Bounds on the magnetization curve of the spin-1/2 Heisenberg antiferromagnet on the bilayer checkerboard lattice, J = (1/2, 3/4, 1)

Spins 1/2 sit on the infinite bilayer checkerboard lattice. Its 2D cell has four sites (A1 to A4), and A2(−1,0) is A2 shifted by (−1,0) cells. Each cell's 14 bonds form three symmetry classes:
class 1, J₁ = 1/2: A1–A2, A1–A2(−1,0), A1–A2(0,1), A1–A2(−1,1), A3–A4, A3–A4(1,0), A3–A4(0,−1), A3–A4(1,−1) (in a layer, making separate nets)
class 2, J₂ = 3/4: A1–A1(0,1), A2–A2(1,0), A3–A3(1,0), A4–A4(0,1) (in a layer, making chains)
class 3, J₃ = 1: A1–A4, A2–A3 (rungs, making dimers)
H = Σ J Sᵢ·Sⱼ − h Σ Sᶻᵢ counts each bond once, with ħ = 1. Bound the ground-state energy per site e at every h ≥ 0, and the field h* at which all spins become polarized.

Decimal bounds and ranges are rounded outwards (lower ends down, upper ends up). Gaps come from the rounded bounds.

Let c₁, c₂, c₃ be the mean of ⟨S·S⟩ over each class, and m that of ⟨Sᶻ⟩. Then e = c₁ + (3/4)c₂ + (1/2)c₃ − hm. A piece with total spin T has Tᶻ ≤ T, so any rising line under its levels, plotted against T, is an operator inequality in Tᶻ. Averaged over the piece's symmetry copies, it holds for these means in any state. S₁, S₂, … are a piece's spins as listed, and a sum of spins shares its letter with its quantum number.

The bond A1–A2 has levels −3/4, 1/4 at T = 0, 1, so c₁ ≥ max[−3/4, 2m − 3/4].
The bond A1–A1(0,1) likewise gives c₂ ≥ max[−3/4, 2m − 3/4].
The bond A1–A4 likewise gives c₃ ≥ max[−3/4, 2m − 3/4].
(a) On the triangle {A1, A2, A1(0,−1)}, T = S₁+S₂+S₃ gives S₁·S₂ + S₁·S₃ + S₂·S₃ = (1/2)T(T+1) − 9/8. Its lowest level for each T is −3/4, 3/4 at T = 1/2, 3/2, and Tᶻ averages to 3m. So
  2c₁ + c₂ ≥ max[−3/4, (9/2)m − 3/2].
(b) On the square {A1, A4(0,1), A4, A1(0,1)} (opposite corners first), K = S₁+S₂, L = S₃+S₄ and T = K+L give K·L = (1/2)T(T+1) − (1/2)L(L+1) − (1/2)K(K+1). Its lowest level for each T is −2, −1, 1 at T = 0, 1, 2, and Tᶻ averages to 4m. So
  2c₂ + 2c₃ ≥ max[−2, 4m − 2, 8m − 3].
(c) On the 5-site piece {A1, A4, A2, A1(0,−1), A2(−1,0)}, K = S₃+S₄+S₅, L = S₂+K and T = S₁+L give 3S₁·L + S₃·S₄ + S₃·S₅ + S₄·S₅ = (3/2)T(T+1) − (3/2)L(L+1) + (1/2)K(K+1) − 9/4. Its lowest level for each T is −15/4, −15/4, 15/4 at T = 1/2, 3/2, 5/2, and Tᶻ averages to 5m. So
  8c₁ + 4c₂ + 3c₃ ≥ max[−15/4, (75/2)m − 15].

Minimizing e under these, with c₁ ≤ 1/4, c₂ ≤ 1/4, c₃ ≤ 1/4 and |m| ≤ 1/2, gives a broken line:
h | optimal c₁, c₂, c₃ | optimal m | e ≥
0 to 1/2 | 0, −3/4, −1/4 | 0 | −11/16
1/2 to 5/4 | −1/6, −5/12, −1/4 | 1/6 | −29/48 − (1/6)h
5/4 to 13/4 | −13/64, −1/4, −3/8 | 3/16 | −37/64 − (3/16)h
13/4 to 15/4 | −1/16, −1/4, −1/4 | 1/4 | −3/8 − (1/4)h
above 15/4 | 1/4, 1/4, 1/4 | 1/2 | 9/16 − (1/2)h
As e is concave in h, and its slope is at least −1/2, only the corners need proof, each by a positive combination of the inequalities:
  h = 0: e = (1/6)(2c₁ + c₂) + (1/4)(c₂ + c₃) + (1/12)(8c₁ + 4c₂ + 3c₃) ≥ −1/8 − 1/4 − 5/16 = −11/16
  h = 1/2: e = (1/8)(c₂ − 2m) + (1/8)(c₂ + c₃ − 2m) + (1/8)(8c₁ + 4c₂ + 3c₃) ≥ −3/32 − 1/8 − 15/32 = −11/16
  h = 5/4: e = (1/12)(4c₁ + 2c₂ − 9m) + (1/4)(c₂ + c₃ − 2m) + (1/12)(8c₁ + 4c₂ + 3c₃) ≥ −1/4 − 1/4 − 5/16 = −13/16
  h = 13/4: e = (1/4)(c₃ − 2m) + (1/4)(4c₁ + 2c₂ − 9m) + (1/4)(c₂ + c₃ − 2m) ≥ −3/16 − 3/4 − 1/4 = −19/16
  h = 15/4: e = (1/4)(c₂ − 2m) + (1/2)(c₃ − 2m) + (1/4)(4c₁ + 2c₂ − 9m) ≥ −3/16 − 3/8 − 3/4 = −21/16

Trial states give upper bounds. In the cone state the spins have azimuth 0° at A1, 0° at A2, 180° at A3, 180° at A4, advancing by 180° and 180° per cell along the axes, and one polar angle θ. So e ≤ −(5/16) sin²θ + (9/16) cos²θ − (1/2)h cos θ, which is least at cos θ = (2/7)h, up to 1.
State 1 has each class-3 bond at its lowest level with T = Tᶻ = 0: c₁ = 0, c₂ = 0, c₃ = −3/4 and m = 0, so e ≤ −3/8.
State 2 has all spins up: c₁ = 1/4, c₂ = 1/4, c₃ = 1/4 and m = 1/2, so e ≤ 9/16 − (1/2)h.

The pieces are added one at a time below. Gaps are relative to 0.375, the size of the trial energy at h = 0. The last column is what the inequalities allow once e is at most the trial energy, before that is rounded.
h | e ≥ from bonds | with (a) | with (b) | with (c) | e ≤ | gap | m over its saturated value
0 | −1.688 | −0.938 | −0.813 | −0.688 | −0.375 (state 1) | 83% | ≤ 0.50
1 | −1.688 | −0.938 | −0.813 | −0.771 | −0.383 (cone) | 103% | ≤ 0.68
2 | −1.688 | −1.021 | −0.980 | −0.954 | −0.598 (cone) | 95% | ≤ 0.82
3 | −1.688 | −1.188 | −1.146 | −1.141 | −0.955 (cone) | 50% | 0.21 to 0.96

Above h = 15/4 the lower bound equals the polarized state's energy, so h* ≤ 15/4. The cone is lower than that state up to h = 7/2. So 3.500 ≤ h* ≤ 3.750.